Lehmann's bounds on three ¹Σ⁺ levels of OHe⁸⁺ at R = 0.4 bohr

Two electrons move in the continuum around fixed nuclei: O and He are a distance R apart, where R = 0.4. In atomic units Ĥ = h₁ + h₂ + 1/r₁₂, with h = −∇²/2 − 8/r_O − 2/r_He. Energies omit the nuclear repulsion, 16/0.4 = 40. The point group is C∞v, of whose rotations about the z axis only multiples of 45° are used to sort the states. In the sector ¹Σ⁺ (totally symmetric), the levels are E₀ ≤ E₁ ≤ …, with each multiplet counted once. Enclose the lowest few together.

Energy bounds are rounded outwards (lower ones and ρ down, upper ones up), and certified gaps are rounded up. Heights above E₀ and their percentages come from the printed bounds.

The states of h below −4.3 are counted by the eigenvalues above 1 of its Birman–Schwinger kernel. Expanding that in 1300 Sturmians, with a bound on the rest, shows that eigenvalue number 15 is at most 0.871, so there are only 14: 6×σ + 3×π + δ. Gaussian orbitals |i⟩ approximate those, and 5×σ + 3×π + δ more, marked °, allow for correlation. Bounds on their residuals prove h ≥ Σ eᵢ|i⟩⟨i| − 4.3(1 − P), where P projects on all 27. These are the main ones used below, with their radius about the centre of charge, their mean inverse distance from each kind of centre (which shows where they sit) and their e:

orbital | √⟨r²⟩ | ⟨1/r_O⟩ | ⟨1/r_He⟩ | e
1σ | 0.226 | 7.99 | 2.59 | −37.064
2σ | 0.528 | 2.52 | 3.52 | −13.885
3σ | 0.754 | 2.14 | 1.30 | −10.488
4σ | 1.3 | 1.10 | 1.31 | −5.862
5σ | 1.1 | 1.19 | 1.27 | −5.776
6σ | 1.6 | 0.99 | 0.72 | −4.919
7σ° | 1.0 | 1.83 | 2.60 | −1.830

Without repulsion a configuration has its bare energy, the sum of its e. A state with an electron outside P is only known to lie above −37.064 − 4.3 = −41.364, a ceiling on every bound from these orbitals. Bazley's projection restores part of the repulsion: by Cauchy–Schwarz, 1/r₁₂ is at least the operator that is (Q r₁₂ Q)⁻¹ on a set Q of configurations and 0 elsewhere, so that replacement lowers every level.

Alone in Q, a configuration is lifted by 1/⟨r₁₂⟩, which is less than its true ⟨1/r₁₂⟩, while the others stay at their bare energies. The lowest few are:

sector | configuration | bare | ⟨r₁₂⟩ | bare + 1/⟨r₁₂⟩ | ⟨1/r₁₂⟩
¹Σ⁺ | (1σ)² | −37.064 − 37.064 = −74.128 | 0.2732 | −70.47 | 5.00
¹Σ⁺ | 1σ 2σ | −37.064 − 13.885 = −50.949 | 0.5312 | −49.07 | 2.57
¹Σ⁺ | 1σ 3σ | −37.064 − 10.488 = −47.552 | 0.6933 | −46.11 | 2.03
¹Σ⁺ | 1σ 4σ | −37.064 − 5.862 = −42.926 | 1.241 | −42.12 | 1.09
¹Σ⁺ | 1σ 5σ | −37.064 − 5.776 = −42.840 | 1.038 | −41.88 | 1.20
¹Σ⁺ | 1σ 6σ | −37.064 − 4.919 = −41.983 | 1.486 | −41.31 | 0.957
¹Σ⁺ | 1σ 7σ° | −37.064 − 1.830 = −38.894 | 0.9095 | −37.79 | 1.86

That projection supplies a ρ ≤ Eₙ. Take the lowest n Ritz functions ψ of K correlated Gaussians, with upper bounds λ and residuals r = (Ĥ − λ)ψ. If their matrix of (Ĥ − x)(Ĥ − ρ) has k negative eigenvalues, then at least k levels lie between x and ρ, so Eₙ₋ₖ > x. That is Lehmann's bound. Even with half its kinetic energy, h is certified to stay above −71. So with T the electrons' kinetic energy and any s > 0, Ĥ + c ≥ (T + s)/2 for c = 142 + s/2. Dividing the product by Ĥ + c gives a weighted bound, in which (ρ + c)μ takes the place of ‖r‖² when x is near λ, for a certified μ ≥ 2⟨r|(T + s)⁻¹|r⟩. For comparison, "one by one" estimates the gap from applying that to single functions from the top down, each taking as its ρ the better of the result for the level above and Bazley's bound on it.

¹Σ⁺ has 11·12/2 (σ⊗σ) + 6·7/2 (π⊗π) + 2·3/2 (δ⊗δ) = 90 configurations. With Q made from the lowest orbitals:

orbitals | size of Q | E₀ ≥ | E₁ ≥ | E₂ ≥ | E₃ ≥
1 | 1 | −70.468 | −50.949 | −47.552 | −42.926
2 | 3 | −70.403 | −49.022 | −47.552 | −42.926
4 | 4 | −70.391 | −49.017 | −47.552 | −42.926
5 | 7 | −70.310 | −49.013 | −46.041 | −42.926
7 | 16 | −70.294 | −48.935 | −46.036 | −42.081
14 | 28 | −70.269 | −48.931 | −45.970 | −42.080
19 | 56 | −70.122 | −48.779 | −45.836 | −41.963
27 | 90 | −69.619 | −48.601 | −45.695 | −41.911

Take n = 3, ρ = −41.92, s = 50 and c = 167. In brackets is each Ritz value's gap to its weighted lower bound, with both rounded outwards:

K | λ₀ | λ₁ | λ₂ | seconds
12 | −69.102 (2.109) | −47.944 (18.325) | −45.277 (17.235) | 0.3
24 | −69.242 (0.418) | −48.389 (4.081) | −45.558 (3.541) | 0.7
48 | −69.276 (0.048) | −48.480 (0.434) | −45.619 (0.625) | 1.4
96 | −69.2804 (0.0044) | −48.490 (0.041) | −45.628 (0.046) | 4.1
192 | −69.28070 (0.00059) | −48.4908 (0.0058) | −45.6287 (0.0072) | 13
384 | −69.280744 (0.000054) | −48.49093 (0.00064) | −45.62879 (0.00081) | 54

At K = 384, the certified gaps compare with the estimates from the matrix's diagonal alone:

level | ‖r‖²/(ρ − λ) | unweighted gap | μ(ρ + c)/(ρ − λ) | weighted gap | one by one
E₀ | 20.2/27.360744 ≈ 0.74 | 0.75 | 1.16×10⁻⁵·125.08/27.360744 ≈ 5.3×10⁻⁵ | 0.000054 | 6.6×10⁻⁵
E₁ | 18.0/6.57093 ≈ 2.7 | 2.8 | 3.29×10⁻⁵·125.08/6.57093 ≈ 0.00063 | 0.00064 | 0.0014
E₂ | 20.7/3.70879 ≈ 5.6 | 5.6 | 2.37×10⁻⁵·125.08/3.70879 ≈ 0.00080 | 0.00081 | 0.00080

level | leading configurations (uncertified) | best enclosure | height above E₀
E₀ | (1σ)² over 99% | [−69.280798, −69.280744] | —
E₁ | 1σ 2σ 98% | [−48.49157, −48.49093] | [20.789174, 20.789868] (±0.0017%)
E₂ | 1σ 3σ 98% | [−45.62960, −45.62879] | [23.651144, 23.652008] (±0.0018%)